BeB⁸⁺ at a bond length of 0.4, 3pπ state: a lower bound for an excited state, by cutting at its nodes

An electron moves around two fixed nuclei on the z axis: A, of charge 5, at z = −0.2, and B, of charge 4, at z = 0.2. The boron nucleus is A, not B. The electron's distances are a from A and b from B. In atomic units, without the constant Coulomb energy between A and B,
  H = −∇²/2 + V, with V = −5/a − 4/b.
Use the prolate spheroidal coordinates λ = 5(a + b)/2 and μ = 5(a − b)/2, and let p = λ² − μ², so that λ ≥ 1, −1 ≤ μ ≤ 1 and V = 5μ/p − 45λ/p. The eigenfunctions with angular momentum 1 about the axis can be taken to be (x + iy) times a function of λ times a function of μ. E is the energy of the one with one node in λ and no nodes in μ, named here by its united-atom limit. Numerically, E ≈ −4.12901 (computed). The task is to prove E ≥ −4.134 without a basis set.

With the factor x + iy taken out, 0.08p(H + 4.134) acts as the sum of
  L = −(λ² − 1)∂²/∂λ² − 4λ∂/∂λ + 0.33072λ² − 3.6λ and
  M = −(1 − μ²)∂²/∂μ² + 4μ∂/∂μ + 0.4μ − 0.33072μ².
Let F be L's eigenvalue with one node, and G be M's with no nodes. If −4.134 is replaced by a higher energy, F + G falls, because p > 0, and it vanishes at E. So the claim is that F + G ≥ 0. Numerically F ≈ 0.08361 and G ≈ −0.07492, so the two lower bounds can afford to lose 0.00869 between them.

To bound an eigenvalue with n nodes, cut the range at any n points. Vanishing there is n conditions, so by the min–max principle the eigenvalue is at least the lowest of the pieces' own lowest eigenvalues, for functions that vanish at the cuts. Nothing is lost if the cuts are at the true nodes. By Barta's inequality, a piece's lowest eigenvalue is at least the infimum of w = Lφ/φ, or Mφ/φ, for any smooth φ that is positive inside it. Take φ to be exp(−S) times a factor that vanishes at the cuts, with separate coefficients in S on each piece. Each round works on one variable, and first tries moving its cuts, if any are free to move. If there are none, or that wins back too little of the loss, it adds a term instead. The terms to try are drawn at random from a short list, with some constants sized from the computed mean of λ on its outermost piece. They are judged by the total over the pieces, since moving the cuts can share out a gain. Optimized values are only computed. The losses come from the printed numbers, as does the final percentage, which is rounded up.

A hydrogen-like 3p orbital with this energy has its radial node at r ≈ 0.696. At that distance from the axis in the midplane, λ = √(1 + 25r²), so first cut at λ = 3.6. With only λ in S, some piece has no bound (computed), so include ln(λ) too.
On 1 ≤ λ ≤ 3.6, with φ = (3.6 − λ) exp(−αλ − β ln(λ)),
  w = −β(λ² − 1)/λ² + 4β + (4α − 3.6)λ + 0.33072λ² − 2β(λ² − 1)/(λ(3.6 − λ)) − 2α(λ² − 1)/(3.6 − λ) + 4λ/(3.6 − λ) − (β/λ + α)²(λ² − 1).
The best choice is α ≈ 0.598 and β ≈ −0.016, for which inf w ≈ 0.60.
On λ ≥ 3.6, with φ = (λ − 3.6) exp(−αλ − β ln(λ)),
  w = −β(λ² − 1)/λ² + 4β + (4α − 3.6)λ + 0.33072λ² + 2β(λ² − 1)/(λ(λ − 3.6)) + 2α(λ² − 1)/(λ − 3.6) − 4λ/(λ − 3.6) − (β/λ + α)²(λ² − 1).
The best choice is α ≈ 0.539 and β ≈ 0.227, for which inf w ≈ −1.01.

μ needs no cut.
On −1 ≤ μ ≤ 1, with φ = exp(−αμ),
  w = −α²(1 − μ²) + (0.4 − 4α)μ − 0.33072μ².
The best choice is α ≈ 0.100, for which inf w ≈ −0.331.

Round 1. The bounds lose 1.1 on F and 0.26 on G, so work on F. The lowest piece is λ ≥ 3.6. A piece's level rises as it shrinks, so adjust the cut numerically, towards equal bounds. Rounded, the new cut is at λ = 3.916, and inf w on the pieces is 0.0728 and 0.0741.

Round 2. The bounds lose 0.011 on F and 0.26 on G, so work on G. The best S is about 0.1μ, for which w is −0.27, −0.09, −0.01, −0.06 and −0.22 at μ = −0.9, −0.5, 0, 0.4 and 0.8. Try another term in S:
  term | inf w
  μ⁶ | −0.189
  ln(2 − μ) | −0.105
  ln(2 + μ) | −0.113
  1/(2 + μ) | −0.135
  1/(2 − μ) | −0.126
Keep ln(2 − μ), so that S = αμ + β ln(2 − μ).

Round 3. The bounds lose 0.011 on F and 0.030 on G, so work on G. The best S is about 0.2664μ + 0.33 ln(2 − μ), for which w is −0.090, −0.067, −0.093, −0.100 and 0.053 at μ = −0.9, −0.5, 0, 0.4 and 0.8. Try another term in S:
  term | inf w
  μ² | −0.07547
  μ³ | −0.08068
  ln(2 + μ) | −0.08095
Keep μ², so that S = αμ + β ln(2 − μ) + γμ².

Round 4. The bounds lose 0.011 on F and 0.00055 on G, so work on F. An attempt to move the cut gains little. The piece whose bound is furthest below its own computed level is 1 ≤ λ ≤ 3.916, where the best S is about 0.5586λ − 0.066 ln(λ), for which w is 0.081, 0.082, 0.073, 0.112 and 0.540 at λ = 1.1, 1.8, 2.5, 3.1 and 3.7. Try another term in S:
  term | inf w on each piece
  λ³ | 0.07852, 0.07407
  ln(1 + λ) | 0.08384, 0.08152
  λ² | 0.08013, 0.07407
  ln(10 + λ) | 0.08108, 0.07787
On the unbounded piece, λ² or λ³ would send w to −∞, so neither is ever used there, and the last entry in such a row is just the old bound.
Keep ln(1 + λ), which has the highest total, so that S = αλ + β ln(λ) + γ ln(1 + λ).

The bounds are now about 0.08152 and −0.07547, whose sum is safely positive. So it is enough to prove F ≥ 0.078 and G ≥ −0.078. On each piece, try subsets of the terms, and keep the fewest that leave room for rounding. Round their coefficients one at a time, optimizing the rest again. With these rounded coefficients, each piece's inequality is one for a polynomial on an interval, and is proved by Bernstein subdivision:
  1 ≤ λ ≤ 3.916: φ = (3.916 − λ) exp(−S) with S = 0.578λ − 0.16 ln(1 + λ) gives w ≥ 0.078
  λ ≥ 3.916: φ = (λ − 3.916) exp(−S) with S = 0.575λ − 0.04 ln(λ) − 0.09 ln(1 + λ) gives w ≥ 0.078
  −1 ≤ μ ≤ 1: φ = exp(−S) with S = 0.112μ + 0.02 ln(2 − μ) − 0.03μ² gives w ≥ −0.078
Hence F + G ≥ 0, and E ≥ −4.134, which is within 0.13% of the computed E.